Raising a lower bound with many small moment matrices: 4 electrons in 5 orbitals of the molecule C=CBC with its H5–C1–C2–B dihedral at 100°

The molecule C₃H₇B (SMILES C=CBC, with its heavy atoms numbered from the left), turned about its C1–C2 bond so that the dihedral H5–C1–C2–B is 100° (from 180°). Bond lengths in Å: C1–C2 1.33; C2–B 1.55; C2–H7 1.09. We keep 4 electrons in 5 localized RHF/6-31G orbitals, and freeze the other 26. Filled in the mean field: 1 = σ(C2–H7), 2 = π(C1–C2–B). Empty: 3 = π*(C1–C2), 4 = p(B), 5 = σ*(C2–H7).

Let a_p and b_p remove an up and a down electron from orbital p, and E_pq = a_p†a_q + b_p†b_q. Then H = Σ h_pq E_pq + ½ Σ (pq|rs) (E_pq E_rs − δ_qr E_ps) is defined by these rounded integrals, with h_pq = h_qp and (pq|rs) = (qp|rs) = (rs|pq). Any others are set to zero. That can drop small repulsion integrals. With that and the rounding, this H is only a model of the active space. Energies are in millihartree.
h11 = −2064, h22 = −1532, h33 = −1264, h44 = −867, h55 = −1192, h12 = −33, h13 = 48, h14 = −64, h15 = −145, h23 = 208, h24 = 161, h25 = 6, h34 = −24, h35 = −80, h45 = −11
(11|11) = 665, (11|22) = 383, (11|33) = 366, (11|44) = 281, (11|55) = 633, (22|22) = 421, (22|33) = 428, (22|44) = 312, (22|55) = 380, (33|33) = 511, (33|44) = 267, (33|55) = 365, (44|44) = 455, (44|55) = 279, (55|55) = 651
(12|12) = 26, (13|13) = 23, (14|14) = 10, (15|15) = 157, (23|23) = 116, (24|24) = 49, (25|25) = 16, (34|34) = 17, (35|35) = 15, (45|45) = 6
(11|13) = −43, (11|14) = 38, (11|15) = 7, (11|23) = −95, (11|24) = −61, (11|25) = −13, (11|34) = 43, (11|35) = −10, (22|14) = 11, (22|15) = 76, (22|23) = −37, (22|24) = −49, (22|25) = 6, (22|34) = 22, (22|35) = −10, (22|45) = 6, (33|12) = 12, (33|13) = 6, (33|14) = 8, (33|15) = 73, (33|23) = 38, (33|24) = −71, (33|25) = 12, (33|35) = −14, (44|12) = −16, (44|14) = −9, (44|15) = 48, (44|23) = −56, (44|24) = 51, (44|34) = 11, (44|45) = 5, (55|12) = 7, (55|13) = −41, (55|14) = 34, (55|15) = −11, (55|23) = −96, (55|24) = −62, (55|25) = −9, (55|34) = 45, (55|35) = −12
(12|13) = −18, (12|14) = −10, (12|15) = −15, (12|23) = 14, (12|24) = −5, (12|25) = 15, (12|35) = −12, (12|45) = −10, (13|15) = 8, (13|23) = 14, (13|25) = −10, (13|34) = −6, (13|35) = 13, (13|45) = 7, (14|23) = −8, (14|24) = −10, (14|25) = −8, (14|34) = 5, (14|35) = 5, (14|45) = 5, (15|23) = −33, (15|24) = −21, (15|25) = 6, (15|34) = 18, (15|35) = −17, (15|45) = 15, (23|34) = −39, (23|35) = 8, (24|34) = −12, (24|35) = 5, (25|35) = −13, (25|45) = −7, (34|35) = −5, (35|45) = 5

E₀ is the lowest energy of this finite-basis H for 4 electrons with total spin 0. ⟨H⟩ is linear in the moments γ_pq = ⟨E_pq⟩ and Γ(pq|rs) = ⟨E_pq E_rs⟩ − δ_qr γ_ps, the spin-free one- and two-electron reduced density matrices (RDMs). As H is real, we can take the state to be real, with γ_pq = γ_qp and Γ(pq|rs) = Γ(rs|pq) = Γ(qp|sr). Minimizing ⟨H⟩ over all values of the moments that meet a chosen set of necessary conditions is a semidefinite program, and gives a lower bound (the variational 2-RDM method, or bootstrap).

Our operators are the excitations E_pq, the triplet excitations M_pq = √6 b_p†a_q, the singlet pairs S_pq = b_q a_p + b_p a_q, the triplet pairs T_pq = √6 a_q a_p, the hole pairs S† and T†, and c_p = √2 a_p and c†. The square roots only clear fractions. Averaging a state over all directions of its spin leaves γ and Γ unchanged, so we always do so, for trial states too. Then γ and Γ determine the averages of our operators' products, through ⟨a_p†a_q⟩ = γ_pq/2, ⟨a_p†b_r†b_s a_q⟩ = [2Γ(pq|rs) + Γ(ps|rq)]/6 and ⟨a_p†a_r†a_s a_q⟩ = [Γ(pq|rs) − Γ(ps|rq)]/6, and the same with a and b exchanged.

The N-representability conditions that we impose are:
- Sum rules, two for the number of electrons and one for the total spin: Σ γ_pp = 4, Σ_r Γ(pq|rr) = 3γ_pq and Σ_r Γ(pr|rq) = 0.
- The square O†O has ⟨O†O⟩ ≥ 0 for every real combination O of the operators in a chosen basis, so that their moment matrix ⟨A†B⟩ is positive semidefinite. It has a block for each type of operator, and the constant 1 counts as type E. Complete blocks give the P (S, T), Q (S†, T†) and G (E, M) conditions.

For a cubic operator O, the three-body terms cancel in the anticommutator {O†, O} = O†O + OO†, which we take as its square. So ⟨{O†, O}⟩ ≥ 0 is one more condition on the same moments (Erdahl). Cubic operators in the basis get blocks of their own, with entries ⟨{A†, B}⟩. The blocks Ec and Ma hold the products E_pq c_r (spin 1/2) and M_pq a_r (spin 3/2), and if complete they give the T2 condition. Sc and Ta hold S_pq c_r (spin 1/2) and T_pq a_r (spin 3/2), and give T1. Not all are independent, as S_pq c_r + S_qr c_p + S_rp c_q = 0.

This H is small enough to diagonalize, so we do that first. To make a trial state, we take the main kets of the exact lowest state, and optimize and round their amplitudes. This trial state, which we don't normalize, gives an upper bound. In its kets, pq creates the singlet pair a_p†b_q† + a_q†b_p†, and pp creates a_p†b_p†.
ψ = 1000|11 22⟩ − 227|11 33⟩ − 91|22 55⟩ + 57|11 23⟩ − 45|11 44⟩ + 35|11 34⟩ − 31|11 35⟩ + 21|33 55⟩ − 17|11 24⟩ − 16|12 35⟩ − 15|22 33⟩ − 15|22 35⟩ + 11|11 25⟩ − 10|11 55⟩ − 9|12 44⟩ + 7|15 23⟩ − 6|12 45⟩ + 6|14 23⟩ + 6|15 24⟩ + 5|12 33⟩ + 5|13 22⟩ + 5|13 55⟩ − 5|22 44⟩ − 5|23 55⟩ + 4|11 45⟩ − 4|25 33⟩ + 4|44 55⟩ + 3|15 34⟩ − 3|15 44⟩ − 2|12 55⟩ − 2|13 44⟩ − 2|13 45⟩ + 2|24 55⟩ + 2|33 44⟩ − 2|34 55⟩
Its energy is U ≈ −4673.162, and its correlation energy, counted from its first ket, is 47. The orbitals hold 1.98, 1.88, 0.11, 0.01 and 0.02 electrons. By the gap we mean U minus the lower bound, and by a gain or loss a rise or fall of the lower bound. We also use E₀ to judge our progress and decide when to stop.

We start with every linear and quadratic operator in the basis. The bound is then −4674.714.

Small matrices are cheaper than large ones, so instead of enlarging that basis we now choose small sets of operators of one type, and require each set's own moment matrix to be positive semidefinite. Sets may overlap. A step can start a new set, extend one, or merge two, and its cost is the number of new entries below the diagonal. At each step we look for moves that would rule out the current minimizer, and shortlist them by cheap estimates that use ψ. We try each candidate by solving again, and keep the one that gains most for its cost. Those that we show or work through are picked afterwards: the best of each sort of move, and a random sample of the others. Choices are made before rounding, and ties or very near ties are broken arbitrarily. Gains, losses and computed bounds follow from the rounded gaps, so a very small gain or loss shows as zero. Moments, matrix entries, weights and other diagnostics are each rounded from unrounded values, so they can disagree in the last digits, or show as zero when small. Numbers are computed in floating point unless they are called proved. Proved bounds are rounded outwards, and the windows between them come from the printed numbers, as do percentages. By the minimizer we mean the optimal moments, taken near their analytic centre if they aren't unique.

Steps 1 to 18, showing only what we keep:
step | gap | choice | cost | gain
1 | 1.552 | start {M11a2, M11a5, M31a5} | 3 | 0.077
2 | 1.475 | start {M11a5, M12a3, M21a3, M21a4} | 6 | 0.066
3 | 1.409 | add M51a3 to {M11a2, M11a5, M31a5} | 3 | 0.028
4 | 1.381 | add M31a3 to {M11a5, M12a3, M21a3, M21a4} | 4 | 0.031
5 | 1.350 | add M41a4 to {M11a2, M11a5, M31a5, M51a3} | 4 | 0.018
6 | 1.332 | start {M41a4, M41a5} | 1 | 0.005
7 | 1.327 | add M42a5 to {M41a4, M41a5} | 2 | 0.015
8 | 1.312 | add M51a4 to {M41a4, M41a5, M42a5} | 3 | 0.013
9 | 1.299 | add M31a2 to {M11a5, M12a3, M21a3, M21a4, M31a3} | 5 | 0.021
10 | 1.278 | add M41a2 to {M11a5, M12a3, M21a3, M21a4, M31a2, M31a3} | 6 | 0.034
11 | 1.244 | add M12a4 to {M11a5, M12a3, M21a3, M21a4, M31a2, M31a3, M41a2} | 7 | 0.042
12 | 1.202 | add M11a4 to {M11a5, M12a3, M12a4, M21a3, M21a4, M31a2, M31a3, M41a2} | 8 | 0.032
13 | 1.170 | add M52a3 to {M11a4, M11a5, M12a3, M12a4, M21a3, M21a4, M31a2, M31a3, M41a2} | 9 | 0.020
14 | 1.150 | add M13a5 to {M11a2, M11a5, M31a5, M41a4, M51a3} | 5 | 0.009
15 | 1.141 | add M52a5 to {M11a2, M11a5, M13a5, M31a5, M41a4, M51a3} | 6 | 0.026
16 | 1.115 | add M21a2 to {M11a2, M11a5, M13a5, M31a5, M41a4, M51a3, M52a5} | 7 | 0.016
17 | 1.099 | add M31a2 to {M11a2, M11a5, M13a5, M21a2, M31a5, M41a4, M51a3, M52a5} | 8 | 0.021
18 | 1.078 | start {M12a5, M21a5, M31a2} | 3 | 0.013

The dual solution is a certificate: it writes ⟨H⟩ as the bound plus nonnegative terms, such as weighted squares. A term's slack is its value in ψ, so the slacks add up to the gap and show where the bound, or ψ, falls short. In a tight certificate, an operator's square can therefore have a large weight only if the operator nearly annihilates ψ. A certificate's split into squares isn't unique, so squares that we quote in different places can come from different splits.

Step 19. The gap is 1.065. We try 18 candidates, and show 5.
Terms with most slack, taking at most one from each block: the square of E23 − 0.71 E55 − 0.68 E11 + 0.8 + … with weight 79 has 0.16; the square of M11a5 + 0.36 M12a3 + 0.32 M21a3 − 0.21 M52a3 + … with weight 64 has 0.15.
The minimizer has Γ(44|44) = 0.0053 (0.0042 in ψ) and Γ(11|44) = 0.0151 (0.0142 in ψ). For A = M41a5, B = M41a4, C = M54a5 and D = M42a5,
⟨{A†, A}⟩ = 3γ44 − 2Γ(11|44) + Γ(11|55) − Γ(14|41) − Γ(15|51) − 2Γ(44|55) − Γ(45|54) = 0.00833
⟨{A†, B}⟩ = Γ(11|45) − Γ(14|51) − 3Γ(44|45) = −0.00868, ⟨{B†, B}⟩ = 3γ44 − Γ(11|44) − 2Γ(14|41) − 3Γ(44|44) = 0.01105
⟨{A†, C}⟩ = −3Γ(14|54) = −0.00050, ⟨{B†, C}⟩ = Γ(14|55) + 2Γ(15|54) = −0.00187, ⟨{C†, C}⟩ = 3γ55 − Γ(44|55) − 2Γ(45|54) − 3Γ(55|55) = 0.0106
⟨{A†, D}⟩ = −2Γ(12|44) + Γ(12|55) − Γ(14|42) − Γ(15|52) = 0.00409, ⟨{B†, D}⟩ = Γ(12|45) − Γ(15|42) = 0.00607, ⟨{C†, D}⟩ = −3Γ(24|54) = 0.0028, ⟨{D†, D}⟩ = 3γ44 − 2Γ(22|44) + Γ(22|55) − Γ(24|42) − Γ(25|52) − 2Γ(44|55) − Γ(45|54) = 0.0698
So O = A + 0.9B + 0.2C − 0.15D has ⟨{O†, O}⟩ = −0.00026, against 0.0023 in ψ.
candidate | a violated O | ⟨{O†, O}⟩ | in ψ | cost | gain
merge {M11a4, M11a5, M12a3, M12a4, M21a3, M21a4, M31a2, M31a3, M41a2, M52a3} and {M12a5, M21a5, M31a2} | M21a5 − 0.3 M11a5 + 0.08 M12a5 − 0.04 M31a2 | −0.00059 | 0.0013 | 18 | 0.017
merge {M11a2, M11a5, M13a5, M21a2, M31a2, M31a5, M41a4, M51a3, M52a5} and {M12a5, M21a5, M31a2} | M21a5 + 0.5 M31a5 + 0.1 M12a5 − 0.04 M31a2 | −0.0014 | 0.0021 | 16 | 0.036
add M54a5 to {M41a4, M41a5, M42a5, M51a4} | M41a5 + 0.9 M41a4 + 0.2 M54a5 − 0.14 M42a5 + 0.1 M51a4 | −0.00053 | 0.0020 | 4 | 0.008
add M31a5 to {M12a5, M21a5, M31a2} | M21a5 + 0.5 M31a5 + 0.1 M12a5 − 0.04 M31a2 | −0.0014 | 0.0021 | 3 | 0.021
add M34a5 to {M12a5, M21a5, M31a2} | M21a5 + 0.08 M12a5 − 0.04 M34a5 − 0.03 M31a2 | −0.00042 | 0.0018 | 3 | 0.006
We add M31a5 to {M12a5, M21a5, M31a2}.

Step 20. The gap is 1.044. We try 21 candidates, and show 5.
Slack in each block or other part of the certificate, leaving out any that rounds to zero: E 0.33, M 0.10, S 0.10, S† 0.10, T 0.16, Ma 0.25.
The minimizer has γ14 = 0.0038 (0.0012 in ψ; coefficient −128 in ⟨H⟩, counting every term with this moment) and Γ(11|44) = 0.0150 (0.0142 in ψ). For A = M41a5, B = M41a4, C = M11a5 and D = M42a5,
⟨{A†, A}⟩ = 3γ44 − 2Γ(11|44) + Γ(11|55) − Γ(14|41) − Γ(15|51) − 2Γ(44|55) − Γ(45|54) = 0.00823
⟨{A†, B}⟩ = Γ(11|45) − Γ(14|51) − 3Γ(44|45) = −0.008713, ⟨{B†, B}⟩ = 3γ44 − Γ(11|44) − 2Γ(14|41) − 3Γ(44|44) = 0.01124
⟨{A†, C}⟩ = 3γ14 − 3Γ(11|14) − 2Γ(14|55) − Γ(15|54) = 0.00155, ⟨{B†, C}⟩ = −2Γ(14|45) − Γ(15|44) = 0.00030, ⟨{C†, C}⟩ = 3γ11 − 3Γ(11|11) − Γ(11|55) − 2Γ(15|51) = 0.0074
⟨{A†, D}⟩ = −2Γ(12|44) + Γ(12|55) − Γ(14|42) − Γ(15|52) = 0.00411, ⟨{B†, D}⟩ = Γ(12|45) − Γ(15|42) = 0.00608, ⟨{C†, D}⟩ = −Γ(11|24) − 2Γ(12|41) = −0.0009, ⟨{D†, D}⟩ = 3γ44 − 2Γ(22|44) + Γ(22|55) − Γ(24|42) − Γ(25|52) − 2Γ(44|55) − Γ(45|54) = 0.0693
So O = A + 0.8B − 0.25C − 0.14D has ⟨{O†, O}⟩ = −0.00017, against 0.0022 in ψ.
candidate | a violated O | ⟨{O†, O}⟩ | in ψ | cost | gain
merge {M41a4, M41a5, M42a5, M51a4} and {M11a2, M11a5, M13a5, M21a2, M31a2, M31a5, M41a4, M51a3, M52a5} | (no short one found with round coefficients and a sizeable violation) | – | – | 24 | 0.032
add M11a5 to {M41a4, M41a5, M42a5, M51a4} | M41a5 + 0.8 M41a4 − 0.3 M11a5 − 0.1 M42a5 + 0.08 M51a4 | −0.00050 | 0.0018 | 4 | 0.007
add M21a2 to {M11a4, M11a5, M12a3, M12a4, M21a3, M21a4, M31a2, M31a3, M41a2, M52a3} | M21a2 − 0.15 M12a3 − 0.12 M11a4 + 0.06 M31a2 − 0.02 M41a2 | −0.00041 | 0.0029 | 10 | 0.004
add M54a5 to {M11a2, M11a5, M13a5, M21a2, M31a2, M31a5, M41a4, M51a3, M52a5} | (no short one found with round coefficients and a sizeable violation) | – | – | 9 | 0.009
add M22a3 to {M12a5, M21a5, M31a2, M31a5} | M21a5 + 0.5 M31a5 + 0.4 M22a3 + 0.12 M12a5 − 0.03 M31a2 | −0.00064 | 0.0028 | 4 | 0.011
We add M22a3 to {M12a5, M21a5, M31a2, M31a5}.

Step 21. The gap is 1.033. We try 22 candidates, and show 6.
The minimizer has Γ(44|55) = 0.0016 (0.0006 in ψ) and Γ(11|44) = 0.0149 (0.0142 in ψ). For A = M41a5, B = M41a4, C = M42a5 and D = M32a5,
⟨{A†, A}⟩ = 3γ44 − 2Γ(11|44) + Γ(11|55) − Γ(14|41) − Γ(15|51) − 2Γ(44|55) − Γ(45|54) = 0.008277
⟨{A†, B}⟩ = Γ(11|45) − Γ(14|51) − 3Γ(44|45) = −0.008805, ⟨{B†, B}⟩ = 3γ44 − Γ(11|44) − 2Γ(14|41) − 3Γ(44|44) = 0.011443
⟨{A†, C}⟩ = −2Γ(12|44) + Γ(12|55) − Γ(14|42) − Γ(15|52) = 0.00433, ⟨{B†, C}⟩ = Γ(12|45) − Γ(15|42) = 0.00594, ⟨{C†, C}⟩ = 3γ44 − 2Γ(22|44) + Γ(22|55) − Γ(24|42) − Γ(25|52) − 2Γ(44|55) − Γ(45|54) = 0.0687
⟨{A†, D}⟩ = −2Γ(12|34) − Γ(14|32) = 0.00273, ⟨{B†, D}⟩ = 0, ⟨{C†, D}⟩ = 3γ34 − 2Γ(22|34) − Γ(23|42) − 2Γ(34|55) − Γ(35|54) = −0.0575, ⟨{D†, D}⟩ = 3γ33 − 2Γ(22|33) + Γ(22|55) − Γ(23|32) − Γ(25|52) − 2Γ(33|55) − Γ(35|53) = 0.342
So O = A + 0.85B − 0.17C − 0.04D has ⟨{O†, O}⟩ = −0.000081, against 0.0020 in ψ.
candidate | a violated O | ⟨{O†, O}⟩ | in ψ | cost | gain
merge {M41a4, M41a5, M42a5, M51a4} and {M11a2, M11a5, M13a5, M21a2, M31a2, M31a5, M41a4, M51a3, M52a5} | (no short one found with round coefficients and a sizeable violation) | – | – | 24 | 0.034
add M23a5 to {M41a4, M41a5, M42a5, M51a4} | M41a5 + 0.83 M41a4 − 0.16 M42a5 + 0.06 M51a4 − 0.01 M23a5 | −0.00025 | 0.0017 | 4 | 0.005
add M32a5 to {M41a4, M41a5, M42a5, M51a4} | M41a5 + 0.8 M41a4 − 0.16 M42a5 + 0.06 M51a4 − 0.04 M32a5 | −0.00034 | 0.0016 | 4 | 0.006
add M51a5 to {M11a2, M11a5, M13a5, M21a2, M31a2, M31a5, M41a4, M51a3, M52a5} | M51a5 − 0.9 M21a2 + 0.7 M31a5 − 0.1 M51a3 − 0.06 M31a2 − 0.04 M13a5 | −0.0015 | 0.0050 | 9 | 0.003
add M23a4 to {M12a5, M21a5, M22a3, M31a2, M31a5} | M21a5 + 0.5 M22a3 + 0.5 M31a5 + 0.13 M12a5 − 0.03 M31a2 + 0.01 M23a4 | −0.00030 | 0.0029 | 5 | 0.006
add M31a3 to {M12a5, M21a5, M22a3, M31a2, M31a5} | M21a5 + 0.7 M31a5 + 0.5 M22a3 − 0.3 M31a3 + 0.13 M12a5 − 0.02 M31a2 | −0.0012 | 0.0037 | 5 | 0.016
We add M31a3 to {M12a5, M21a5, M22a3, M31a2, M31a5}.

Step 22. The gap is 1.017. We try 22 candidates, and show 6.
candidate | a violated O | ⟨{O†, O}⟩ | in ψ | cost | gain
merge {M41a4, M41a5, M42a5, M51a4} and {M11a2, M11a5, M13a5, M21a2, M31a2, M31a5, M41a4, M51a3, M52a5} | (no short one found with round coefficients and a sizeable violation) | – | – | 24 | 0.030
merge {M11a2, M11a5, M13a5, M21a2, M31a2, M31a5, M41a4, M51a3, M52a5} and {M12a5, M21a5, M22a3, M31a2, M31a3, M31a5} | M21a5 − 0.6 M11a2 + 0.4 M22a3 + 0.1 M12a5 − 0.03 M31a2 − 0.004 M31a3 | −0.00079 | 0.0033 | 28 | 0.018
add M21a2 to {M11a4, M11a5, M12a3, M12a4, M21a3, M21a4, M31a2, M31a3, M41a2, M52a3} | M21a2 − 0.25 M11a5 − 0.15 M12a3 − 0.08 M21a4 + 0.05 M31a2 − 0.02 M41a2 | −0.00029 | 0.0027 | 10 | 0.002
add M32a4 to {M12a5, M21a5, M22a3, M31a2, M31a3, M31a5} | M22a3 + 0.8 M21a5 + 0.7 M31a5 − 0.4 M31a3 + 0.16 M12a5 + 0.09 M32a4 | −0.00036 | 0.0055 | 6 | 0.012
add M42a3 to {M12a5, M21a5, M22a3, M31a2, M31a3, M31a5} | M22a3 + 0.8 M21a5 + 0.7 M31a5 − 0.4 M31a3 − 0.4 M42a3 + 0.16 M12a5 | −0.0011 | 0.0057 | 6 | 0.018
add M43a4 to {M12a5, M21a5, M22a3, M31a2, M31a3, M31a5} | (no short one found with round coefficients and a sizeable violation) | – | – | 6 | 0.007
We add M42a3 to {M12a5, M21a5, M22a3, M31a2, M31a3, M31a5}.

Step 23. The gap is 0.999. We try 23 candidates, and show 6.
candidate | a violated O | ⟨{O†, O}⟩ | in ψ | cost | gain
merge {M41a4, M41a5, M42a5, M51a4} and {M11a2, M11a5, M13a5, M21a2, M31a2, M31a5, M41a4, M51a3, M52a5} | (no short one found with round coefficients and a sizeable violation) | – | – | 24 | 0.031
add M11a5 to {M41a4, M41a5, M42a5, M51a4} | M41a5 + 0.8 M41a4 − 0.2 M11a5 − 0.14 M42a5 + 0.07 M51a4 | −0.00037 | 0.0017 | 4 | 0.005
add M32a5 to {M41a4, M41a5, M42a5, M51a4} | M41a5 + 0.8 M41a4 − 0.17 M42a5 + 0.06 M51a4 − 0.04 M32a5 | −0.00038 | 0.0016 | 4 | 0.007
add M54a5 to {M41a4, M41a5, M42a5, M51a4} | M41a5 + 0.8 M41a4 + 0.2 M54a5 − 0.15 M42a5 + 0.06 M51a4 | −0.00045 | 0.0019 | 4 | 0.006
add M11a2 to {M11a4, M11a5, M12a3, M12a4, M21a3, M21a4, M31a2, M31a3, M41a2, M52a3} | M11a5 + 0.8 M11a2 + 0.2 M21a3 − 0.2 M31a3 + 0.15 M21a4 + 0.01 M41a2 | −0.00029 | 0.0036 | 10 | 0.007
add M54a5 to {M11a4, M11a5, M12a3, M12a4, M21a3, M21a4, M31a2, M31a3, M41a2, M52a3} | (no short one found with round coefficients and a sizeable violation) | – | – | 10 | 0.009
We add M32a5 to {M41a4, M41a5, M42a5, M51a4}.

Step 24. The gap is 0.992. We try 24 candidates, and show 7.
The minimizer has Γ(12|52) = −0.0002 (0.0005 in ψ; coefficient 30 in ⟨H⟩). For A = M21a5, B = M11a2, C = M12a5 and D = M31a2,
⟨{A†, A}⟩ = 3γ22 − 2Γ(11|22) + Γ(11|55) − Γ(12|21) − Γ(15|51) − 2Γ(22|55) − Γ(25|52) = 0.00784
⟨{A†, B}⟩ = −3Γ(12|52) = 0.00075, ⟨{B†, B}⟩ = 3γ11 − 3Γ(11|11) − Γ(11|22) − 2Γ(12|21) = 0.0032
⟨{A†, C}⟩ = −3Γ(12|12) = −0.0276, ⟨{B†, C}⟩ = 3Γ(11|15) + Γ(12|25) − Γ(15|22) = 0.0067, ⟨{C†, C}⟩ = 3γ11 − 2Γ(11|22) − 2Γ(11|55) − Γ(12|21) − Γ(15|51) + Γ(22|55) − Γ(25|52) = 0.383
⟨{A†, D}⟩ = −3Γ(23|25) = 0.1731, ⟨{B†, D}⟩ = 3γ13 − 3Γ(11|13) − Γ(12|23) − 2Γ(13|22) = −0.032, ⟨{C†, D}⟩ = 3Γ(13|15) = −0.088, ⟨{D†, D}⟩ = 3γ33 + Γ(11|22) − 2Γ(11|33) − Γ(12|21) − Γ(13|31) − 2Γ(22|33) − Γ(23|32) = 5.57
So O = A − 0.6B + 0.08C − 0.03D has ⟨{O†, O}⟩ = −0.00062, against 0.0027 in ψ.
candidate | a violated O | ⟨{O†, O}⟩ | in ψ | cost | gain
merge {M11a4, M11a5, M12a3, M12a4, M21a3, M21a4, M31a2, M31a3, M41a2, M52a3} and {M12a5, M21a5, M22a3, M31a2, M31a3, M31a5, M42a3} | (no short one found with round coefficients and a sizeable violation) | – | – | 40 | 0.036
add M43a5 to {M11a2, M11a5, M13a5, M21a2, M31a2, M31a5, M41a4, M51a3, M52a5} | (no short one found with round coefficients and a sizeable violation) | – | – | 9 | 0.010
add M54a5 to {M11a2, M11a5, M13a5, M21a2, M31a2, M31a5, M41a4, M51a3, M52a5} | (no short one found with round coefficients and a sizeable violation) | – | – | 9 | 0.007
add M11a2 to {M12a5, M21a5, M22a3, M31a2, M31a3, M31a5, M42a3} | M21a5 − 0.9 M11a2 + 0.6 M22a3 − 0.3 M42a3 + 0.1 M12a5 − 0.03 M31a2 | −0.0027 | 0.0044 | 7 | 0.012
add M33a5 to {M32a5, M41a4, M41a5, M42a5, M51a4} | M41a5 + 0.8 M41a4 + 0.2 M33a5 − 0.2 M42a5 − 0.08 M32a5 + 0.06 M51a4 | −0.00041 | 0.0021 | 5 | 0.004
add M41a3 to {M32a5, M41a4, M41a5, M42a5, M51a4} | M41a4 + 0.5 M41a5 − 0.23 M42a5 + 0.11 M41a3 − 0.04 M32a5 | −0.00019 | 0.00088 | 5 | 0.005
add M51a5 to {M32a5, M41a4, M41a5, M42a5, M51a4} | M41a5 + 0.8 M41a4 − 0.3 M51a5 − 0.2 M42a5 − 0.08 M32a5 | −0.00036 | 0.0026 | 5 | 0.005
We add M11a2 to {M12a5, M21a5, M22a3, M31a2, M31a3, M31a5, M42a3}.

Step 25. The gap is 0.980. We try 22 candidates, and show 7.
candidate | a violated O | ⟨{O†, O}⟩ | in ψ | cost | gain
merge {M11a4, M11a5, M12a3, M12a4, M21a3, M21a4, M31a2, M31a3, M41a2, M52a3} and {M11a2, M12a5, M21a5, M22a3, M31a2, M31a3, M31a5, M42a3} | (no short one found with round coefficients and a sizeable violation) | – | – | 48 | 0.054
add M22a5 to {M11a4, M11a5, M12a3, M12a4, M21a3, M21a4, M31a2, M31a3, M41a2, M52a3} | (no short one found with round coefficients and a sizeable violation) | – | – | 10 | 0.010
add M51a5 to {M11a2, M11a5, M13a5, M21a2, M31a2, M31a5, M41a4, M51a3, M52a5} | M31a5 + 0.4 M11a2 + 0.4 M11a5 + 0.4 M51a5 + 0.3 M41a4 − 0.016 M13a5 | −0.00042 | 0.0013 | 9 | 0.002
add M33a5 to {M32a5, M41a4, M41a5, M42a5, M51a4} | M41a5 + 0.8 M41a4 + 0.2 M33a5 − 0.2 M42a5 − 0.08 M32a5 + 0.06 M51a4 | −0.00046 | 0.0021 | 5 | 0.004
add M51a5 to {M32a5, M41a4, M41a5, M42a5, M51a4} | M41a5 + 0.8 M41a4 − 0.4 M51a5 − 0.2 M42a5 − 0.08 M32a5 | −0.00038 | 0.0029 | 5 | 0.005
add M42a5 to {M11a2, M12a5, M21a5, M22a3, M31a2, M31a3, M31a5, M42a3} | (no short one found with round coefficients and a sizeable violation) | – | – | 8 | 0.013
add M51a2 to {M11a2, M12a5, M21a5, M22a3, M31a2, M31a3, M31a5, M42a3} | (no short one found with round coefficients and a sizeable violation) | – | – | 8 | 0.011
We add M42a5 to {M11a2, M12a5, M21a5, M22a3, M31a2, M31a3, M31a5, M42a3}.

Step 26. The gap is 0.967. We try 20 candidates, and show 5.
candidate | a violated O | ⟨{O†, O}⟩ | in ψ | cost | gain
merge {M11a4, M11a5, M12a3, M12a4, M21a3, M21a4, M31a2, M31a3, M41a2, M52a3} and {M11a2, M12a5, M21a5, M22a3, M31a2, M31a3, M31a5, M42a3, M42a5} | (no short one found with round coefficients and a sizeable violation) | – | – | 56 | 0.053
add M43a5 to {M11a4, M11a5, M12a3, M12a4, M21a3, M21a4, M31a2, M31a3, M41a2, M52a3} | (no short one found with round coefficients and a sizeable violation) | – | – | 10 | 0.012
add M11a5 to {M32a5, M41a4, M41a5, M42a5, M51a4} | M41a5 + 0.8 M41a4 − 0.2 M11a5 − 0.17 M42a5 + 0.07 M51a4 − 0.03 M32a5 | −0.00037 | 0.0017 | 5 | 0.005
add M12a4 to {M32a5, M41a4, M41a5, M42a5, M51a4} | M41a5 + 0.9 M41a4 − 0.17 M42a5 + 0.06 M51a4 + 0.03 M12a4 − 0.03 M32a5 | −0.00024 | 0.0019 | 5 | 0.005
add M41a3 to {M32a5, M41a4, M41a5, M42a5, M51a4} | M41a4 + 0.4 M41a5 − 0.2 M42a5 + 0.13 M41a3 − 0.04 M32a5 | −0.00039 | 0.00071 | 5 | 0.008
We add M41a3 to {M32a5, M41a4, M41a5, M42a5, M51a4}.

Step 27. The gap is 0.959. We try 20 candidates, and show 8.
The minimizer has Γ(11|34) = −0.0411 (−0.0386 in ψ; coefficient 86 in ⟨H⟩). For A = M11a2, B = M42a3 and C = M32a4,
⟨{A†, A}⟩ = 3γ11 − 3Γ(11|11) − Γ(11|22) − 2Γ(12|21) = 0.00291
⟨{A†, B}⟩ = Γ(11|34) + 2Γ(13|41) = −0.00367, ⟨{B†, B}⟩ = 3γ44 + Γ(22|33) − 2Γ(22|44) − Γ(23|32) − Γ(24|42) − 2Γ(33|44) − Γ(34|43) = 0.0185
⟨{A†, C}⟩ = Γ(11|34) + 2Γ(13|41) = −0.0037, ⟨{B†, C}⟩ = −3Γ(34|34) = −0.0626, ⟨{C†, C}⟩ = 3γ33 − 2Γ(22|33) + Γ(22|44) − Γ(23|32) − Γ(24|42) − 2Γ(33|44) − Γ(34|43) = 0.304
So O = A + 0.7B + 0.16C has ⟨{O†, O}⟩ = −0.00059, against 0.0026 in ψ.
candidate | a violated O | ⟨{O†, O}⟩ | in ψ | cost | gain
merge {M11a4, M11a5, M12a3, M12a4, M21a3, M21a4, M31a2, M31a3, M41a2, M52a3} and {M11a2, M12a5, M21a5, M22a3, M31a2, M31a3, M31a5, M42a3, M42a5} | (no short one found with round coefficients and a sizeable violation) | – | – | 56 | 0.055
add M21a5 to {M11a4, M11a5, M12a3, M12a4, M21a3, M21a4, M31a2, M31a3, M41a2, M52a3} | M21a5 + 0.6 M11a5 + 0.35 M21a3 + 0.3 M11a4 − 0.1 M31a2 + 0.03 M41a2 | −0.00078 | 0.0035 | 10 | 0.007
add M23a5 to {M11a2, M11a5, M13a5, M21a2, M31a2, M31a5, M41a4, M51a3, M52a5} | (no short one found with round coefficients and a sizeable violation) | – | – | 9 | 0.008
add M43a5 to {M11a2, M11a5, M13a5, M21a2, M31a2, M31a5, M41a4, M51a3, M52a5} | (no short one found with round coefficients and a sizeable violation) | – | – | 9 | 0.008
add M32a4 to {M11a2, M12a5, M21a5, M22a3, M31a2, M31a3, M31a5, M42a3, M42a5} | M11a2 + 0.8 M42a3 + 0.2 M32a4 − 0.1 M42a5 | −0.0012 | 0.0032 | 9 | 0.013
add M44a5 to {M11a2, M12a5, M21a5, M22a3, M31a2, M31a3, M31a5, M42a3, M42a5} | (no short one found with round coefficients and a sizeable violation) | – | – | 9 | 0.008
start {M11a2, M32a4, M42a3} | M11a2 + 0.7 M42a3 + 0.16 M32a4 | −0.00059 | 0.0026 | 3 | 0.002
start {M11a2, M32a4, M42a3, M42a4} | M11a2 + 0.8 M42a3 + 0.3 M42a4 + 0.2 M32a4 | −0.00095 | 0.0031 | 6 | 0.003
We add M32a4 to {M11a2, M12a5, M21a5, M22a3, M31a2, M31a3, M31a5, M42a3, M42a5}.

Step 28. The gap is 0.946. We try 21 candidates, and show 5.
candidate | a violated O | ⟨{O†, O}⟩ | in ψ | cost | gain
merge {M11a4, M11a5, M12a3, M12a4, M21a3, M21a4, M31a2, M31a3, M41a2, M52a3} and {M11a2, M12a5, M21a5, M22a3, M31a2, M31a3, M31a5, M32a4, M42a3, M42a5} | (no short one found with round coefficients and a sizeable violation) | – | – | 64 | 0.061
add M21a5 to {M11a4, M11a5, M12a3, M12a4, M21a3, M21a4, M31a2, M31a3, M41a2, M52a3} | M21a5 + 0.6 M11a5 + 0.4 M21a3 + 0.3 M11a4 − 0.11 M31a2 + 0.03 M41a2 | −0.00093 | 0.0040 | 10 | 0.009
add M54a5 to {M11a2, M11a5, M13a5, M21a2, M31a2, M31a5, M41a4, M51a3, M52a5} | (no short one found with round coefficients and a sizeable violation) | – | – | 9 | 0.012
add M33a5 to {M32a5, M41a3, M41a4, M41a5, M42a5, M51a4} | M41a5 + 0.8 M41a4 + 0.2 M33a5 − 0.16 M42a5 − 0.08 M32a5 + 0.06 M51a4 | −0.00038 | 0.0019 | 6 | 0.005
add M51a2 to {M11a2, M12a5, M21a5, M22a3, M31a2, M31a3, M31a5, M32a4, M42a3, M42a5} | (no short one found with round coefficients and a sizeable violation) | – | – | 10 | 0.014
We add M51a2 to {M11a2, M12a5, M21a5, M22a3, M31a2, M31a3, M31a5, M32a4, M42a3, M42a5}.

Step 29. The gap is 0.932. We try 20 candidates, and show 7.
candidate | a violated O | ⟨{O†, O}⟩ | in ψ | cost | gain
merge {M11a4, M11a5, M12a3, M12a4, M21a3, M21a4, M31a2, M31a3, M41a2, M52a3} and {M11a2, M12a5, M21a5, M22a3, M31a2, M31a3, M31a5, M32a4, M42a3, M42a5, M51a2} | (no short one found with round coefficients and a sizeable violation) | – | – | 72 | 0.095
add M22a5 to {M11a4, M11a5, M12a3, M12a4, M21a3, M21a4, M31a2, M31a3, M41a2, M52a3} | (no short one found with round coefficients and a sizeable violation) | – | – | 10 | 0.011
add M54a5 to {M11a2, M11a5, M13a5, M21a2, M31a2, M31a5, M41a4, M51a3, M52a5} | (no short one found with round coefficients and a sizeable violation) | – | – | 9 | 0.011
add M31a4 to {M32a5, M41a3, M41a4, M41a5, M42a5, M51a4} | M41a4 + M41a5 − 0.27 M42a5 + 0.2 M31a4 + 0.1 M41a3 − 0.05 M32a5 | −0.00032 | 0.0018 | 6 | 0.005
add M12a3 to {M11a2, M12a5, M21a5, M22a3, M31a2, M31a3, M31a5, M32a4, M42a3, M42a5, M51a2} | (no short one found with round coefficients and a sizeable violation) | – | – | 11 | 0.013
add M22a4 to {M11a2, M12a5, M21a5, M22a3, M31a2, M31a3, M31a5, M32a4, M42a3, M42a5, M51a2} | (no short one found with round coefficients and a sizeable violation) | – | – | 11 | 0.027
add M33a4 to {M11a2, M12a5, M21a5, M22a3, M31a2, M31a3, M31a5, M32a4, M42a3, M42a5, M51a2} | (no short one found with round coefficients and a sizeable violation) | – | – | 11 | 0.013
We add M22a4 to {M11a2, M12a5, M21a5, M22a3, M31a2, M31a3, M31a5, M32a4, M42a3, M42a5, M51a2}.

Step 30. The gap is 0.905. We try 19 candidates, and show 5.
candidate | a violated O | ⟨{O†, O}⟩ | in ψ | cost | gain
merge {M11a4, M11a5, M12a3, M12a4, M21a3, M21a4, M31a2, M31a3, M41a2, M52a3} and {M11a2, M12a5, M21a5, M22a3, M22a4, M31a2, M31a3, M31a5, M32a4, M42a3, M42a5, M51a2} | (no short one found with round coefficients and a sizeable violation) | – | – | 80 | 0.103
add M21a5 to {M11a4, M11a5, M12a3, M12a4, M21a3, M21a4, M31a2, M31a3, M41a2, M52a3} | M21a5 + 0.6 M11a5 + 0.4 M21a3 + 0.3 M11a4 − 0.11 M31a2 + 0.03 M41a2 | −0.0021 | 0.0040 | 10 | 0.013
add M54a5 to {M11a2, M11a5, M13a5, M21a2, M31a2, M31a5, M41a4, M51a3, M52a5} | (no short one found with round coefficients and a sizeable violation) | – | – | 9 | 0.011
add M33a5 to {M32a5, M41a3, M41a4, M41a5, M42a5, M51a4} | M41a4 + 0.7 M41a5 − 0.23 M42a5 + 0.2 M33a5 + 0.1 M41a3 − 0.09 M32a5 | −0.00027 | 0.0015 | 6 | 0.005
add M51a5 to {M11a2, M12a5, M21a5, M22a3, M22a4, M31a2, M31a3, M31a5, M32a4, M42a3, M42a5, M51a2} | M21a5 + 0.3 M51a5 + 0.19 M31a3 + 0.07 M12a5 − 0.04 M31a2 | −0.00015 | 0.0024 | 12 | 0.010
We merge {M11a4, M11a5, M12a3, M12a4, M21a3, M21a4, M31a2, M31a3, M41a2, M52a3} and {M11a2, M12a5, M21a5, M22a3, M22a4, M31a2, M31a3, M31a5, M32a4, M42a3, M42a5, M51a2}.

Step 31. The gap is 0.802. We try 20 candidates, and show 5.
candidate | a violated O | ⟨{O†, O}⟩ | in ψ | cost | gain
merge {M32a5, M41a3, M41a4, M41a5, M42a5, M51a4} and {M11a2, M11a4, M11a5, M12a3, M12a4, M12a5, M21a3, M21a4, M21a5, M22a3, M22a4, M31a2, M31a3, M31a5, M32a4, M41a2, M42a3, M42a5, M51a2, M52a3} | (no short one found with round coefficients and a sizeable violation) | – | – | 95 | 0.113
add M54a5 to {M32a5, M41a3, M41a4, M41a5, M42a5, M51a4} | M41a4 + 0.5 M41a5 − 0.24 M42a5 + 0.2 M54a5 + 0.11 M41a3 − 0.04 M32a5 | −0.00020 | 0.0011 | 6 | 0.008
add M22a5 to {M11a2, M11a4, M11a5, M12a3, M12a4, M12a5, M21a3, M21a4, M21a5, M22a3, M22a4, M31a2, M31a3, M31a5, M32a4, M41a2, M42a3, M42a5, M51a2, M52a3} | (no short one found with round coefficients and a sizeable violation) | – | – | 20 | 0.024
add M34a5 to {M11a2, M11a4, M11a5, M12a3, M12a4, M12a5, M21a3, M21a4, M21a5, M22a3, M22a4, M31a2, M31a3, M31a5, M32a4, M41a2, M42a3, M42a5, M51a2, M52a3} | M21a5 − 0.4 M11a5 + 0.1 M52a3 + 0.06 M12a5 − 0.04 M31a2 − 0.03 M34a5 | −0.00012 | 0.0011 | 20 | 0.017
add M54a5 to {M11a2, M11a4, M11a5, M12a3, M12a4, M12a5, M21a3, M21a4, M21a5, M22a3, M22a4, M31a2, M31a3, M31a5, M32a4, M41a2, M42a3, M42a5, M51a2, M52a3} | M21a5 − 0.5 M11a5 − 0.2 M54a5 + 0.06 M12a5 − 0.04 M31a2 | −0.00013 | 0.0011 | 20 | 0.019
We merge {M32a5, M41a3, M41a4, M41a5, M42a5, M51a4} and {M11a2, M11a4, M11a5, M12a3, M12a4, M12a5, M21a3, M21a4, M21a5, M22a3, M22a4, M31a2, M31a3, M31a5, M32a4, M41a2, M42a3, M42a5, M51a2, M52a3}.

Step 32, showing only what we keep:
step | gap | choice | cost | gain
32 | 0.689 | merge {M11a2, M11a5, M13a5, M21a2, M31a2, M31a5, M41a4, M51a3, M52a5} and {M11a2, M11a4, M11a5, M12a3, M12a4, M12a5, M21a3, M21a4, M21a5, M22a3, M22a4, M31a2, M31a3, M31a5, M32a4, M32a5, M41a2, M41a3, M41a4, M41a5, M42a3, M42a5, M51a2, M51a4, M52a3} | 80 | 0.294

We stop here to keep the program small. We end with 1 set and 406 entries, for which the bound is −4673.557 and the gap is 0.395:
set | loss if removed
M11a2, M11a4, M11a5, M12a3, M12a4, M12a5, M13a5, M21a2, M21a3, M21a4, M21a5, M22a3, M22a4, M31a2, M31a3, M31a5, M32a4, M32a5, M41a2, M41a3, M41a4, M41a5, M42a3, M42a5, M51a2, M51a3, M51a4, M52a3, M52a5 | 1.157

Completing every cubic block would leave a gap of 0.039.

The sum-of-squares certificate for the conditions that we chose, rounded to rational numbers and verified in exact arithmetic, proves E₀ ≥ −4673.558. These are some of its main squares:
weight | operator | slack
113 | M31a3 + 0.71 M41a4 + 0.62 M21a2 + 0.32 M52a5 + … | 0.034
75 | M31a5 + 0.39 M21a5 + 0.28 M41a5 + 0.26 M22a4 + … | 0.034
54 | M21a5 − 0.5 M11a2 + 0.37 M52a5 − 0.3 M42a3 + … | 0.035
35 | M21a2 − 0.39 M11a5 − 0.2 M11a4 − 0.2 M41a5 + … | 0.011
29 | M41a4 − 0.28 M11a5 − 0.26 M42a5 + 0.24 M42a3 + … | 0.021
18 | M11a5 + 0.92 M11a4 + 0.9 M22a4 + 0.48 M42a3 + … | 0.019
Since M21a5 takes an electron from the nearly empty σ*(C2–H7), and its adjoint puts an electron into the nearly full σ(C2–H7), both nearly annihilate ψ, and its square averages to only 0.0091 there.
Since M42a5 takes an electron from the nearly empty σ*(C2–H7), and its adjoint takes an electron from the nearly empty p(B), both nearly annihilate ψ, and its square averages to only 0.069 there.

With the trial state, we have proved −4673.558 ≤ E₀ ≤ −4673.161, a window of 0.397, or 0.84% of ψ's correlation energy. Our earlier diagonalization gave E₀ ≈ −4673.196, so the lower bound is off by 0.362 and the upper by 0.035.